Testing the pair occupations of five fermion modes

Let pᵢ = ⟨nᵢ⟩ and pᵢⱼ = ⟨nᵢnⱼ⟩, in percent. Does any state, with any mixture of particle numbers, have these values?
  (a) p₁ = 60, p₂ = 62, p₃ = 64, p₄ = 42, p₅ = 50, p₁₂ = 34, p₁₃ = 30, p₁₄ = 20, p₁₅ = 28, p₂₃ = 30, p₂₄ = 28, p₂₅ = 34, p₃₄ = 20, p₃₅ = 46, p₄₅ = 22
  (b) p₁ = 40, p₂ = 75, p₃ = 50, p₄ = 60, p₅ = 25, p₁₂ = 20, p₁₃ = 15, p₁₄ = 20, p₁₅ = 10, p₂₃ = 50, p₂₄ = 50, p₂₅ = 0, p₃₄ = 35, p₃₅ = 5, p₄₅ = 10
  (c) p₁ = 66, p₂ = 56, p₃ = 22, p₄ = 18, p₅ = 34, p₁₂ = 30, p₁₃ = 14, p₁₄ = 0, p₁₅ = 16, p₂₃ = 14, p₂₄ = 10, p₂₅ = 10, p₃₄ = 8, p₃₅ = 8, p₄₅ = 18
  (d) p₁ = 36, p₂ = 42, p₃ = 42, p₄ = 70, p₅ = 52, p₁₂ = 30, p₁₃ = 12, p₁₄ = 18, p₁₅ = 12, p₂₃ = 24, p₂₄ = 24, p₂₅ = 12, p₃₄ = 42, p₃₅ = 30, p₄₅ = 52

(a) A two-body density matrix must obey the N-representability conditions D, G and Q. Their diagonal parts say that a pair's four outcomes have nonnegative probabilities, pᵢⱼ, pᵢ − pᵢⱼ, pⱼ − pᵢⱼ and 100 − pᵢ − pⱼ + pᵢⱼ:
modes | both | first only | second only | neither
1 2 | 34 | 26 | 28 | 12
1 3 | 30 | 30 | 34 | 6
1 4 | 20 | 40 | 22 | 18
1 5 | 28 | 32 | 22 | 18
2 3 | 30 | 32 | 34 | 4
2 4 | 28 | 34 | 14 | 24
2 5 | 34 | 28 | 16 | 22
3 4 | 20 | 44 | 22 | 14
3 5 | 46 | 18 | 4 | 32
4 5 | 22 | 20 | 28 | 30
For three modes, the unknown ⟨nᵢnⱼnₖ⟩ cancels between opposite outcomes. All three agree with probability 100 − pᵢ − pⱼ − pₖ + pᵢⱼ + pᵢₖ + pⱼₖ (the T1 condition), and i alone differs with pᵢ − pᵢⱼ − pᵢₖ + pⱼₖ (T2):
modes | agree | each alone differs
1 2 3 | 8 | 26, 28, 38
1 2 4 | 18 | 34, 20, 28
1 2 5 | 24 | 32, 22, 22
1 3 4 | 4 | 30, 34, 32
1 3 5 | 30 | 48, 16, 6
1 4 5 | 18 | 34, 28, 20
2 3 4 | 10 | 24, 42, 24
2 3 5 | 34 | 44, 22, 0
2 4 5 | 30 | 22, 26, 22
3 4 5 | 32 | 20, 46, 2

All pass. But X = n₁ + n₂ + 2n₃ + n₄ − n₅ − 2 is a whole number, so X(X − 1)/2 ≥ 0. As n² = n, its mean in percent would be
  300 − 2p₁ − 2p₂ − 3p₃ − 2p₄ + 3p₅ + p₁₂ + 2p₁₃ + p₁₄ − p₁₅ + 2p₂₃ + p₂₄ − p₂₅ + 2p₃₄ − 2p₃₅ − p₄₅ = 300 − 120 − 124 − 192 − 84 + 150 + 34 + 60 + 20 − 28 + 60 + 28 − 34 + 40 − 92 − 22 = −4,
so no state has these values.

(b) For pairs:
modes | both | first only | second only | neither
1 2 | 20 | 20 | 55 | 5
1 3 | 15 | 25 | 35 | 25
1 4 | 20 | 20 | 40 | 20
1 5 | 10 | 30 | 15 | 45
2 3 | 50 | 25 | 0 | 25
2 4 | 50 | 25 | 10 | 15
2 5 | 0 | 75 | 25 | 0
3 4 | 35 | 15 | 25 | 25
3 5 | 5 | 45 | 20 | 30
4 5 | 10 | 50 | 15 | 25
For triples:
modes | agree | each alone differs
1 2 3 | 20 | 55, 20, 5
1 2 4 | 15 | 50, 25, 10
1 2 5 | −10 | 10, 65, 35
1 3 4 | 20 | 40, 20, 20
1 3 5 | 15 | 20, 40, 25
1 4 5 | 15 | 20, 40, 25
2 3 4 | 50 | 10, 15, 25
2 3 5 | 5 | 30, −5, 70
2 4 5 | 0 | 35, 0, 65
3 4 5 | 15 | 20, 20, 45

The negative entry for modes 1, 2 and 5 rules them out. In another form, X = n₁ + n₂ + n₅ − 1 is a whole number, so X(X − 1)/2 ≥ 0. Its mean in percent would be
  100 − p₁ − p₂ − p₅ + p₁₂ + p₁₅ + p₂₅ = 100 − 40 − 75 − 25 + 20 + 10 = −10,
so no state has these values.

(c) For pairs:
modes | both | first only | second only | neither
1 2 | 30 | 36 | 26 | 8
1 3 | 14 | 52 | 8 | 26
1 4 | 0 | 66 | 18 | 16
1 5 | 16 | 50 | 18 | 16
2 3 | 14 | 42 | 8 | 36
2 4 | 10 | 46 | 8 | 36
2 5 | 10 | 46 | 24 | 20
3 4 | 8 | 14 | 10 | 68
3 5 | 8 | 14 | 26 | 52
4 5 | 18 | 0 | 16 | 66
For triples:
modes | agree | each alone differs
1 2 3 | 14 | 36, 26, 24
1 2 4 | 0 | 46, 16, 38
1 2 5 | 0 | 30, 32, 38
1 3 4 | 16 | 60, 0, 24
1 3 5 | 16 | 44, 16, 24
1 4 5 | 16 | 68, 16, 0
2 3 4 | 36 | 40, 10, 14
2 3 5 | 20 | 40, 10, 30
2 4 5 | 30 | 54, 0, 16
3 4 5 | 60 | 24, 0, 16

All pass, and a mixture of occupations has these values: 8% 00111, 16% 01000, 10% 01011, 20% 10000, 16% 10001, 16% 11000, 14% 11100.

(d) For pairs:
modes | both | first only | second only | neither
1 2 | 30 | 6 | 12 | 52
1 3 | 12 | 24 | 30 | 34
1 4 | 18 | 18 | 52 | 12
1 5 | 12 | 24 | 40 | 24
2 3 | 24 | 18 | 18 | 40
2 4 | 24 | 18 | 46 | 12
2 5 | 12 | 30 | 40 | 18
3 4 | 42 | 0 | 28 | 30
3 5 | 30 | 12 | 22 | 36
4 5 | 52 | 18 | 0 | 30
For triples:
modes | agree | each alone differs
1 2 3 | 46 | 18, 0, 36
1 2 4 | 24 | 12, 6, 58
1 2 5 | 24 | 6, 12, 58
1 3 4 | 24 | 48, 6, 22
1 3 5 | 24 | 42, 12, 22
1 4 5 | 24 | 58, 12, 6
2 3 4 | 36 | 36, 0, 28
2 3 5 | 30 | 36, 0, 34
2 4 5 | 24 | 58, 6, 12
3 4 5 | 60 | 22, 6, 12

All pass, and a mixture of occupations has these values: 12% 00000, 22% 00011, 18% 00111, 12% 01110, 6% 10010, 18% 11000, 12% 11111.